Exactly solvable pieces for the mixed-spin (5/2, 1/2) Heisenberg model on the trellis lattice with centred triangles, J = (1/3, −2/3, 2/3, −1, 1)

Spins 5/2 (A sites) and 1/2 (B sites) sit on the infinite trellis lattice with centred triangles. Its 2D cell has four sites (A1, A2, B1, B2), and A1(1,0) is A1 shifted by (1,0) cells. Each cell's eleven bonds form five symmetry classes:
class 1, J₁ = 1/3: A1–A1(1,0), A2–A2(1,0) (making chains)
class 2, J₂ = −2/3: A1–A2, A1–A2(1,0) (making chains)
class 3, J₃ = 2/3: A1–A2(0,1) (making dimers)
class 4, J₄ = −1: A1–B1, A2–B2 (spokes, making dimers)
class 5, J₅ = 1: A1–B2, A1–B2(1,0), A2–B1, A2–B1(−1,0) (spokes, making chains)
H = Σ J Sᵢ·Sⱼ counts each bond once, with ħ = 1. Bound the ground-state energy per site, e.

Decimal bounds are rounded outwards (lower ones down, upper ones up). Gaps and percentages come from the printed numbers.

Let cₖ be the mean of ⟨S·S⟩ over class k. The classes have 1/2, 1/2, 1/4, 1/2 and 1 bonds per site, so e = (1/6)c₁ − (1/3)c₂ + (1/6)c₃ − (1/2)c₄ + c₅. An operator inequality on a small piece, averaged over its symmetry copies, constrains c₁, c₂, c₃, c₄ and c₅ in any state. Minimizing e under such constraints gives a lower bound. A piece's sites are numbered as listed, and a sum of spins shares its letter with its quantum number.

Single bonds allow −35/4 ≤ c₁, c₂, c₃ ≤ 25/4 for spins 5/2 and 5/2 and −7/4 ≤ c₄, c₅ ≤ 5/4 for spins 1/2 and 5/2, so e ≥ −59/8, with the optimum c = (−35/4, 25/4, −35/4, 5/4, −7/4).

Stars.
(a) On the two-arm star {B1, A2, A2(1,0)}, K = S₂+S₃ and T = S₁+K give S₁·K = (1/2)T(T+1) − (1/2)K(K+1) − 3/8, with minimum −3 at (K, T) = (5, 9/2) (next −5/2 at (4, 7/2), then −2 at (3, 5/2)). Its two bonds of class 5 give 2c₅ ≥ −3, which the last optimum's −7/2 violates.
(b) On the four-arm star {A1, B2, B2(1,0), A1(1,0), A2(0,1)}, K = S₂+S₃+S₄+S₅ and T = S₁+K give S₁·K = (1/2)T(T+1) − (1/2)K(K+1) − 35/8, with minimum −35/2 at (K, T) = (6, 7/2) (next −15 at (5, 5/2), then −13 at (6, 9/2)). Its bonds 1–4 (class 1), 1–5 (class 3) and 1–2, 1–3 (class 5) give c₁ + c₃ + 2c₅ ≥ −35/2, which the last optimum's −21 violates.
By c₂ ≤ 25/4, c₄ ≤ 5/4, (a) and (b), e = (1/3)(−c₂) + (1/2)(−c₄) + (1/3)(2c₅) + (1/6)(c₁ + c₃ + 2c₅) ≥ −25/12 − 5/8 − 1 − 35/12 = −53/8, now at c = (−25/4, 25/4, −33/4, 5/4, −3/2).

Simplices.
(c) On the triangle {B2, A1, A1(−1,0)}, T = S₁+S₂+S₃ gives S₁·S₂ + S₁·S₃ + S₂·S₃ = (1/2)T(T+1) − 73/8, with minimum −35/4 at T = 1/2 (next −29/4 at 3/2, then −19/4 at 5/2). Its bonds 2–3 (class 1) and 1–2, 1–3 (class 5) give c₁ + 2c₅ ≥ −35/4, which the last optimum's −37/4 violates.
The new optimum also rests on a piece of an earlier kind.
(d) On the three-arm star {A1, B2, B2(1,0), A2(0,1)}, K = S₂+S₃+S₄ and T = S₁+K give S₁·K = (1/2)T(T+1) − (1/2)K(K+1) − 35/8, with minimum −45/4 at (K, T) = (7/2, 1) (next −37/4 at (7/2, 2), then −35/4 at (5/2, 0)). Its bonds 1–4 (class 3) and 1–2, 1–3 (class 5) give c₃ + 2c₅ ≥ −45/4, which the last optimum's −45/4 just meets.
By c₂ ≤ 25/4, c₄ ≤ 5/4, (a), (d) and (c), e = (1/3)(−c₂) + (1/2)(−c₄) + (1/6)(2c₅) + (1/6)(c₃ + 2c₅) + (1/6)(c₁ + 2c₅) ≥ −25/12 − 5/8 − 1/2 − 15/8 − 35/24 = −157/24, now at c = (−23/4, 25/4, −33/4, 5/4, −3/2).

Complete multipartite pieces gain nothing, as c = (−23/4, 25/4, −33/4, 5/4, −3/2) still satisfies all 8 inequalities kept for these pieces, which aren't listed here.

Pieces with weighted inner bonds.
(e) On the triangle {B1, A2, A2(1,0)}, K = S₂+S₃ and T = S₁+K give 8S₁·K + S₂·S₃ = 4T(T+1) − (7/2)K(K+1) − 47/4, with minimum −75/4 at (K, T) = (3, 5/2) and (4, 7/2) (next −71/4 at (2, 3/2) and (5, 9/2), then −63/4 at (1, 1/2)). Its bonds 2–3 (class 1) and 1–2, 1–3 (class 5), counted with their weights, give c₁ + 16c₅ ≥ −75/4, which the last optimum's −119/4 violates.
(f) On the tetrahedron {A1, B1, A2, A2(1,0)}, K = S₂+S₃+S₄ and T = S₁+K give −7S₁·K + 5(S₂·S₃ + S₂·S₄ + S₃·S₄) = −(7/2)T(T+1) + 6K(K+1) − 15, with minimum −135/2 at (K, T) = (5/2, 5) and (7/2, 6) (next −125/2 at (3/2, 4) and (9/2, 7), then −105/2 at (1/2, 3) and (11/2, 8)). Its bonds 3–4 (class 1), 1–3, 1–4 (class 2), 1–2 (class 4) and 2–3, 2–4 (class 5), counted with their weights, give 5c₁ − 14c₂ − 7c₄ + 10c₅ ≥ −135/2, which the last optimum's −140 violates.
By c₃ ≥ −35/4, c₄ ≤ 5/4, (e) and (f), e = (1/6)c₃ + (1/3)(−c₄) + (1/21)(c₁ + 16c₅) + (1/42)(5c₁ − 14c₂ − 7c₄ + 10c₅) ≥ −35/24 − 5/12 − 25/28 − 45/28 = −35/8, now at c = (−11/4, 5/2, −35/4, 5/4, −1).

Trial states give upper bounds.
Point the spins in a plane, with A1 at 0°, A2 at 30°, B1 at 50°, B2 at 340°, and turn them by 225° and 150° per cell along the two axes. Then c₁ = (25/4)cos 135°, c₂ = (25/8)cos 30° + (25/8)cos 105°, c₃ = (25/4)cos 180°, c₄ = (5/4)cos 50° and c₅ = (5/8)cos 20° + (5/8)cos 155°, so e ≤ −2.7916.
Put B1 and B2 down and A1 and A2 up, reversing with each step along the second axis. Then 0 of 2, 0 of 2, 1 of 1, 2 of 2 and 4 of 4 bonds are antiparallel, so c = (25/4, 25/4, −25/4, −5/4, −5/4) and e ≤ −65/24 < −2.7083.
On each antiparallel bond of class 3 or 5, with i up and j down, now apply exp(−2iθ SˣᵢSʸⱼ), and write s = sin θ, u = cos θ. These gates commute, and a partner of spin S shortens a site's mean spin by u^(2S). Summing 2S over a site's partners gives m = 7 (A1, A2) and 10 (B1, B2). With g = uᵐ⁻¹, a gated bond's ⟨S·S⟩ is multiplied by gᵢgⱼ + s(gᵢ + gⱼ), and any other's by u^(2S) for each partner that its ends don't share:
  c₁ = (25/4)u¹²
  c₂ = (25/4)u¹⁴
  c₃ = −(25/4)u¹² − (25/2)su⁶
  c₄ = −(5/4)u¹⁷
  c₅ = −(5/4)u¹⁵ − (5/4)su⁶ − (5/4)su⁹
At s = 0.12, c ≈ (5.7291, 5.6466, −7.1652, −1.1050, −1.4053) and e ≤ −2.9743.

Each row keeps the pieces above it, except in the last column. Gaps run from the exact fractions above to the −2.9743 of the gated state, relative to its magnitude.
pieces added | inequalities kept for these pieces (the strongest for each left side) | e ≥ | gap | e ≥ from these and single bonds
single bonds | 10 | −7.3750 | 148% | −7.3750
stars | 70 | −6.6250 | 123% | −6.6250
simplices | 4 | −6.5417 | 120% | −6.7917
complete multipartite pieces | 8 | −6.5417 | 120% | −6.9584
pieces with weighted inner bonds | 1000 | −4.3750 | 47% | −4.3750
The last column also rests on:
  2c₁ + 2c₃ ≥ −30, from equal weights on the square {A1, A2(1,1), A1(1,0), A2(0,1)} (opposite corners first)
  for simplices, e = (1/3)(−c₂) + (1/6)c₃ + (1/2)(−c₄) + (2/3)c₅ + (1/6)(c₁ + 2c₅) ≥ −25/12 − 35/24 − 5/8 − 7/6 − 35/24 = −163/24
  for complete multipartite pieces, e = (1/3)(−c₂) + (1/2)(−c₄) + c₅ + (1/12)(2c₁ + 2c₃) ≥ −25/12 − 5/8 − 7/4 − 5/2 = −167/24
Of the inequalities kept in all rows together, 1075 aren't printed above, as no bound in the table needs them.

So −4.3750 ≤ e ≤ −2.9743. The gated state leaves slack 1.5848 in c₃ ≥ −35/4, 2.3550 in c₄ ≤ 5/4, 1.9943 in (e) and 10.7751 in (f). Multiplied by 1/6, 1/3, 1/21 and 1/42, that is 19%, 56%, 7% and 18% of the gap of 1.4007. With e ≤ −2.9743, single bonds and the lettered inequalities force c₂ ≥ −3.131; c₃ ≤ −0.345; −1.500 ≤ c₅ ≤ 1.214.